Model of an ion on its second red and first blue sidebands: which of two sectors lies lower

A doublet (σz = ±1, σ₊ = σ₋† = |↑⟩⟨↓|) couples to an untruncated oscillator a. In units of a's quantum,
H = a†a + σz + 0.3(a²σ₊ + a†²σ₋) + 1.5(a†σ₊ + aσ₋).
E₁ is the lowest energy among the states that H connects to |0,↑⟩ (no quanta), and E₂ the same for |1,↓⟩. Enclose E₂ − E₁.

Bounds are rounded outwards (lower ones down, upper ones up), and pivots are rounded down. Gaps come from the printed numbers.

First sector. aσ₋ annihilates |0,↑⟩, and a†²σ₋ and a†σ₊ alternately generate |0,↑⟩, |2,↓⟩, |3,↑⟩, |5,↓⟩, |6,↑⟩, …. In this chain d(n) = ⟨n|H|n⟩ and β(n) = ⟨n−1|H|n⟩², counting sites from 0.
|3j,↑⟩: d(2j) = 3j + 1, β(2j) = 2.25(3j).
|3j+2,↓⟩: d(2j+1) = (3j+2) − 1 = 3j + 1, β(2j+1) = 0.09(3j+2)(3j+1).
Thus d = 1, 1, 4, 4, 7, 7, 10, 10, … and β = 0, 0.18, 6.75, 1.8, 13.5, 5.04, 20.25, 9.9, ….

Second sector. a²σ₊ annihilates |1,↓⟩, and a†σ₊ and a†²σ₋ alternately generate |1,↓⟩, |2,↑⟩, |4,↓⟩, |5,↑⟩, |7,↓⟩, ….
|3j+1,↓⟩: d(2j) = (3j+1) − 1 = 3j, β(2j) = 0.09(3j+1)(3j).
|3j+2,↑⟩: d(2j+1) = (3j+2) + 1 = 3j + 3, β(2j+1) = 2.25(3j+2).
Thus d = 0, 3, 3, 6, 6, 9, 9, 12, … and β = 0, 4.5, 1.08, 11.25, 3.78, 18, 8.1, 24.75, ….

In the second sector, ψ = (50, −28, 12, −6, 2) has Σψ² = 3468 and Σdψ² = 2352 + 432 + 216 + 24 = 3024, and the links subtract 2(1400√4.5 + 336√1.08 + 72√11.25 + 12√3.78) ≥ 7167.7, so ⟨H⟩ ≤ (3024 − 7167.7)/3468 ≤ −1.194. For any weight q > 0, a link can lower the energy by at most qψ(n)² + (β/q)ψ(n−1)², by a completed square. So H ≥ diag R, with R(n) = d(n) − q(n) − β(n+1)/q(n+1) and q(0) = 0. In the first sector, q(2j) = 0.75(3j) and q(2j+1) = 0.5(3j+2) give
R(2j) = 3j + 1 − 0.75(3j) − 0.18(3j+1) = 0.21j + 0.82,
R(2j+1) = 3j + 1 − 0.5(3j+2) − 3 = 1.5j − 3.
Beyond site 5, R(n) ≥ R(6) = 1.45 ≥ x = −0.753, so there the pivots of H − x, eliminated inwards by p(n) = d(n) − x − β(n+1)/p(n+1), are at least q(n). From q(6) = 6.75, rounding down:
p(5): 7.753 − 20.25/6.75 → 4.753
p(4): 7.753 − 5.04/4.753 → 6.692
p(3): 4.753 − 13.5/6.692 → 2.735
p(2): 4.753 − 1.8/2.735 → 4.094
p(1): 1.753 − 6.75/4.094 → 0.104
p(0): 1.753 − 0.18/0.104 → 0.022
All are positive, so E₁ ≥ −0.753 > −1.194 ≥ E₂.

Conversely, for E₁, ψ = (5, −20, 13, −6, 3, −1) has Σψ² = 640 and Σdψ² = 25 + 400 + 676 + 144 + 63 + 7 = 1315, and the links subtract 2(100√0.18 + 260√6.75 + 78√1.8 + 18√13.5 + 3√5.04) ≥ 1790.89, so ⟨H⟩ ≤ (1315 − 1790.89)/640 ≤ −0.743. For E₂, q(2j) = 0.5(3j+1) and q(2j+1) = 0.75(3j+2) give, for n ≥ 1,
R(2j) = 3j − 0.5(3j+1) − 3 = 1.5j − 3.5,
R(2j+1) = 3j + 3 − 0.75(3j+2) − 0.18(3j+3) = 0.21j + 0.96.
Beyond site 4, R(n) ≥ R(6) = 1 ≥ x = −1.201, and from q(5) = 6:
p(4): 7.201 − 18/6 → 4.201
p(3): 7.201 − 3.78/4.201 → 6.301
p(2): 4.201 − 11.25/6.301 → 2.415
p(1): 4.201 − 1.08/2.415 → 3.753
p(0): 1.201 − 4.5/3.753 → 0.001
Hence 0.441 ≤ E₁ − E₂ ≤ −0.743 + 1.201 = 0.458.

With more digits, and the two gaps' sum relative to the splitting of about 0.449:
last site kept | E₁ | E₂ | both gaps/splitting | decided | time
1 | [−2.06, 0.58] | [−2.00, −1.09] | 7.9 | no | 6 ms
2 | [−1.50, −0.58] | [−1.30, −1.15] | 2.4 | no | 6 ms
4 | [−0.756, −0.736] | [−1.1994, −1.1952] | 0.054 | yes | 10 ms
6 | [−0.7493, −0.7482] | [−1.19738, −1.19727] | 0.0027 | yes | 6 ms
8 | [−0.748814, −0.748781] | [−1.1973370, −1.1973348] | 7.8e-5 | yes | 6 ms
So −0.448556 ≤ E₂ − E₁ ≤ −0.448520 from the last row, against −1 without the coupling. The last row's upper states have ⟨a†a⟩ ≈ 2.44 and ⟨σz⟩ ≈ −0.385, against ⟨a†a⟩ ≈ 1.41 and ⟨σz⟩ ≈ −0.520 (uncertified).

With the couplings scaled by λ:
λ | E₂ − E₁
0.25 | [−0.900, −0.899]
0.5 | [−0.775, −0.774]
0.75 | [−0.622, −0.621]
1 | [−0.449, −0.448]
1.25 | [−0.261, −0.260]
1.5 | [−0.0824, −0.0823]
2 | [0.0000177, 0.0000178]
Both levels are continuous in λ, so they cross between λ = 1.5 and 2.